Two coupled potential curves

(a) A particle on the line with two internal states has H = −d²/dx² + [[V₁, C], [C, V₂]] (ħ²/2m = 1), with V₁ = x² + x, V₂ = x² − 4x and C = 2x. Enclose its lowest energy E₀.
(b) As in (a), with C = 3x.

Bounds are rounded outwards (lower ones down, upper ones up). Gaps and percentages come from the rounded numbers as printed.

(a) Each channel obeys −d²/dx² ≥ W′ − W² with a W of its own. So with Uᵢ = Vᵢ + Wᵢ′ − Wᵢ², H ≥ E if U₁ > E and (U₁ − E)(U₂ − E) ≥ C² everywhere.

Take W₁ = W₂ = x/2 − 1, and E = −26/5. Then
  U₁ − E = 3x²/4 + 2x + 47/10 = (3/4)(x + 4/3)² + 101/30
  U₂ − E = 3x²/4 − 3x + 47/10
  (U₁ − E)(U₂ − E) − C² = 9x⁴/16 − 3x³/4 − 59x²/20 − 47x/10 + 2209/100 = (x − 7/3)²[(9/16)(x + 5/3)² + 7/40] + (x − 17/5)² + 3853/3600
so E₀ ≥ −26/5 = −5.2.

Take W₁ = x/4 − 1/2 and W₂ = 7x/8 − 2, and E = −24/5. Then
  U₁ − E = 15x²/16 + 5x/4 + 24/5 = (15/16)(x + 2/3)² + 263/60
  U₂ − E = 15x²/64 − x/2 + 67/40
  (U₁ − E)(U₂ − E) − C² = 225x⁴/1024 − 45x³/256 − 247x²/128 − 49x/160 + 201/25 = (x − 12/5)²[(225/1024)(x + 2)² + 21/256] + (1/16)(x − 121/20)² + 1391/6400
so E₀ ≥ −24/5 = −4.8.

Upper bound. Put exp(−a(x − bᵢ)²/2) in channel i, with overlap exp(−a(b₁ − b₂)²/4). For a = 1, b₁ = 7/3 and b₂ = 7/3, the channels' energies are 1/2 + 1/2 + 70/9 = 79/9 and 1/2 + 1/2 − 35/9 = −26/9, and their coupling is 14/3. So E₀ ≤ 53/18 − √((35/6)² + 196/9) = 53/18 − 7√41/6 < −4.52586.

So −4.80000 ≤ E₀ ≤ −4.52586, a gap of 27% of the height above the lower adiabatic curve's minimum (1.00). Numerically (uncertified) E₀ ≈ −4.526172. On the same scale the lower bounds −5.20000 and −4.80000 miss it by 67% and 27%, and the upper by 0.031%.

(b) Take W₁ = W₂ = x/2 − 3/2, and E = −7. Then
  U₁ − E = 3x²/4 + 5x/2 + 21/4 = (3/4)(x + 5/3)² + 19/6
  U₂ − E = 3x²/4 − 5x/2 + 21/4
  (U₁ − E)(U₂ − E) − C² = 9x⁴/16 − 59x²/8 + 441/16 = (9/16)(x² − 7)² + x²/2
so E₀ ≥ −7.

Take W₁ = x/4 − 3/4 and W₂ = 3x/4 − 2, and E = −27/4. Then
  U₁ − E = 15x²/16 + 11x/8 + 103/16 = (15/16)(x + 11/15)² + 89/15
  U₂ − E = 7x²/16 − x + 7/2
  (U₁ − E)(U₂ − E) − C² = 105x⁴/256 − 43x³/128 − 1095x²/256 − 13x/8 + 721/32 = (x − 8/3)²[(105/256)(x + 79/35)² + 941/1680] + (1/32)(x − 95/9)² + 67/324
so E₀ ≥ −27/4 = −6.75.

For a = 1, b₁ = 8/3 and b₂ = 8/3, the channels' energies are 1/2 + 1/2 + 88/9 = 97/9 and 1/2 + 1/2 − 32/9 = −23/9, and their coupling is 8. So E₀ ≤ 37/9 − √((20/3)² + 64) = 37/9 − 4√61/3 < −6.3025.

So −6.7500 ≤ E₀ ≤ −6.3025, a gap of 45% of the height above the lower adiabatic curve's minimum (1.00). Numerically (uncertified) E₀ ≈ −6.30384. On the same scale the lower bounds −7.0000 and −6.7500 miss it by 70% and 45%, and the upper by 0.13%.